Quantum free energy of an ion in a soft cubic cage at T = 1/2

With ħ and Boltzmann's constant 1, H = (p_x² + p_y² + p_z²)/2 + V on the whole of space, and V = −x² − y² − z² + (1/4)(x² + y² + z²)² + (1/2)x⁴ + (1/2)y⁴ + (1/2)z⁴. Bound F = −T ln Z, where Z = tr e^(−H/T).

Bounds are rounded outwards (lower ones down, upper ones up), and the gaps between them come from the printed numbers, unless stated otherwise.

Expanded, V = (3/4)x⁴ + (1/2)x²y² + (1/2)x²z² + (3/4)y⁴ + (1/2)y²z² + (3/4)z⁴ − x² − y² − z².

Take a Gaussian state centred at 0 with covariances [3/8, 0, 0; 0, 3/8, 0; 0, 0, 3/8] in position and [4/5, 0, 0; 0, 4/5, 0; 0, 0, 4/5] in momentum. By Wick, ⟨x⁴⟩ = 27/64, ⟨x²y²⟩ = 9/64, ⟨x²z²⟩ = 9/64, ⟨y⁴⟩ = 27/64, ⟨y²z²⟩ = 9/64, ⟨z⁴⟩ = 27/64, ⟨x²⟩ = 3/8, ⟨y²⟩ = 3/8 and ⟨z²⟩ = 3/8, so ⟨H⟩ = 6/5 + 81/256 + 9/128 + 9/128 + 81/256 + 9/128 + 81/256 − 3/8 − 3/8 − 3/8 = 1581/1280. The covariances' product has eigenvalues (n + ½)² = 3/10, 3/10, 3/10, and those Bose occupations give the entropy S = Σ[(n + 1)ln(n + 1) − n ln n] ≈ 0.5821. Any state has ⟨H⟩ − TS ≥ F (Gibbs–Bogoliubov), so F ≤ 0.9442.

Oscillator states |n,m,l⟩ of frequencies 3/2, 3/2 and 3/2 have ⟨H⟩ = (1/2)n² + (2/9)nm + (2/9)nl + (1/2)m² + (2/9)ml + (1/2)l² + (29/36)n + (29/36)m + (29/36)l + 25/24, whose lowest values are 1.042, 2.347, 2.347, 2.347, 3.875, 3.875, 3.875. By Peierls's inequality their Boltzmann factors sum to at most Z, so all those with n, m, l ≤ 9 together give F ≤ 0.9369.

From below, V = (1/2)x² + (1/2)y² + (1/2)z² − 27/20 + P with P = (1/4)(x² + y² + z² − 9/5)² + (1/2)(x² − 3/5)² + (1/2)(y² − 3/5)² + (1/2)(z² − 3/5)² ≥ 0. Dropping P lowers every level, and leaves a harmonic well with floor −27/20 and ω² = 1, 1, 1. The floor plus Σ T ln(2 sinh(ω/2T)), about −1.35000 + 0.42729 + 0.42729 + 0.42729, gives F ≥ −0.0682.

Another split, picked for its gap in a larger basis, is V = (7/2)x² + (7/2)y² + (7/2)z² − 49/4 + P with P = (1/4)(x² + y² + z² − 5)² + (1/2)(x² − 2)² + (1/2)(y² − 2)² + (1/2)(z² − 2)². Now keep P, and let Π project on the harmonic well's states of few quanta. The levels of ΠHΠ bound F from above. Replacing P by the smaller PΠ(ΠPΠ)⁻¹ΠP (Bazley–Fox) bounds it from below, and changes only finitely many harmonic levels, so the rest sum exactly. Gaps are relative to the estimated mean energy above V's minimum, Δ ≈ 1.84.
quanta | states | F ≥ | F ≤ | gap/Δ | time
1 | 4 | −3.946 | 1.619 | 302% | <0.01 s
2 | 10 | −1.702 | 1.001 | 147% | 0.01 s
3 | 20 | 0.222 | 0.916 | 38% | 0.02 s
4 | 35 | 0.795 | 0.848 | 2.9% | 0.03 s
6 | 84 | 0.8297 | 0.8326 | 0.16% | 0.07 s
8 | 165 | 0.83079 | 0.83107 | 0.015% | 0.2 s
11 | 364 | 0.830868 | 0.830881 | 0.00071% | 0.9 s
14 | 680 | 0.8308717 | 0.8308722 | 2.7×10⁻⁵% | 4 s
With 84 states the first levels lie in [0.9477, 0.9488], [2.202, 2.212], [2.202, 2.212], [2.202, 2.212], [3.58, 3.60], [3.58, 3.60], [3.58, 3.60]. With the first split, 84 states would leave an unrounded gap of 3.0% of Δ. That split's harmonic bound beats the first row's lower bound.

These are the bounds on F over a range of temperatures, with each simple method's parameters chosen anew.
T | harmonic: F ≥ | 680 states | Gaussian: F ≤ | Peierls: F ≤
1 | −1.047 | [0.111, 0.112] | 0.325 | 0.263
1/2 | −0.069 | [0.830, 0.831] | 0.945 | 0.937
1/4 | 0.145 | [0.943, 0.944] | 1.033 | 1.028
1/8 | 0.165 | [0.948, 0.949] | 1.036 | 1.031